Torsional levels of S-methyl thioacetate

Let φ be the O–C–S–C dihedral angle of S-methyl thioacetate (SMILES CSC(C)=O). In cm⁻¹, on 2π-periodic functions,

H = −(d/dφ)F(d/dφ) + V, F = 0.81 − 0.036 cos φ + 0.042 cos 2φ,
V = 2589 − 716 cos φ − 1748 cos 2φ − 91 cos 3φ − 22 cos 4φ − 12 cos 5φ.

V was fitted to MP2/def2-TZVP energies along a relaxed scan (rms error 20 cm⁻¹), and F to the inverse reduced moment of inertia; the rounded numbers define H. Let E₀ < E₁ < … be the levels whose states are even in φ. Bound the ground level E₀ and the spacings above it, and find what they prove about the shape of S-methyl thioacetate. All claims are about this model, not about experiment.

Bounds, including derived ones, the tabulated min U and any figure marked "at least" or "at most", are rounded outwards (lower ones down, upper ones up). Percentages come from the printed numbers.

Between 0° and 180°, V peaks at 94° (4334.1). The well at 0° has V = 0.000 and V″ = 9179.00, so its harmonic quantum is √(2·0.816000·9179.00) = 122.393 and its harmonic ground level 61.197. The well at 180° has V = 1638.000 and V″ = 5509.00, so its harmonic quantum is √(2·0.888000·5509.00) = 98.914 and its harmonic ground level 1687.457.

For any S(φ), Barta's inequality with exp S gives E₀ ≥ min U, where U = V − (FS′)′ − FS′². A cosine series S makes U a polynomial in cos φ, whose minimum is checked by Sturm's theorem.

S = 73.99 cos φ gives U ≈ 429.302 − 608.351 cos φ + 351.552 cos 2φ − 135.609 cos 3φ + 35.482 cos 4φ − 12.000 cos 5φ, with the minima 60.376 at 0° and 60.961 at 63°.

S = 72.185217 cos φ + 0.60397 cos 2φ gives a U with the minima 60.874495 at 0° and 60.874497 at 8°.

cosines in S | best min U found | distance to the upper bound 60.874641, relative to the zero-point energy 60.9 | time
1 | 60.37 | 0.83% | 90 ms
2 | 60.87449 | 0.00025% | 100 ms

Excited levels need another argument. Keep cos mφ for m ≤ M. Within the omitted waves H ≥ 0.764m², and only the first 5 of them couple back, so a finite matrix bounds every level from below. That floor passes E₈ only from m ≈ √(1687/0.764) = 47.0. The upper ends are Ritz values, and the results after this table use M = 70. Rows that would repeat the one above are left out.

M | E₀ | E₈ | time
10 | [−461, 100] | [220, 3822] | 10 ms
20 | [−217, 62] | [556, 2353] | 20 ms
30 | [60.862, 60.876] | [935, 1883] | 30 ms
40 | [60.874639, 60.874641] | [1412, 1765] | 40 ms
50 | [60.874640, 60.874641] | [1661, 1688] | 60 ms
60 | [60.874640, 60.874641] | [1687.197844, 1687.197845] | 70 ms

In this table Barta's bound with 2 cosines is passed at M = 40. The lowest harmonic level, 61.197, is too high by at least 0.32.

With E₁ in [302.1777, 302.1778], the spacing E₁ − E₀ is 241.30 to 241.31. The same truncation works in the other sector, where the bounds are subtracted before rounding. Among sin mφ, the lowest level is 121.23 to 121.24 above E₀. E₀ is about 4273.2 below the lowest peak, at 94°.

Which levels belong to the well at 180°? A Ritz vector's residual, over the certified distance to the neighbouring levels, bounds the error in any probability (Davis–Kahan), here by 7×10⁻⁵. The weights from 94° to 180°, with its symmetric images, are:

level | energy | weight
E₀ | [60.874640, 60.874641] | ≤ 0.001
E₁ | [302.1777, 302.1778] | ≤ 0.001
E₂ | [538.8064, 538.8065] | ≤ 0.001
E₅ | [1220.2925, 1220.2926] | ≤ 0.001
E₆ | [1437.8486, 1437.8487] | ≤ 0.001
E₇ | [1650.5189, 1650.5190] | ≤ 0.001
E₈ | [1687.197844, 1687.197845] | ≥ 0.999

The omitted levels, E₃ to E₄, have weights of at most 0.001. So E₈ is the first of these levels to lie mostly in that range, and it is below the well's rim, 4334.1. That conformer of S-methyl thioacetate is 1626.3 to 1626.4 cm⁻¹ above the ground level. Against the well at 0°, the minima alone would say 1638.00, and the harmonic levels 1626.26.

Gaps and ratios use the printed bounds unless stated. Intermediate decimals and uncertified values are each rounded from full precision.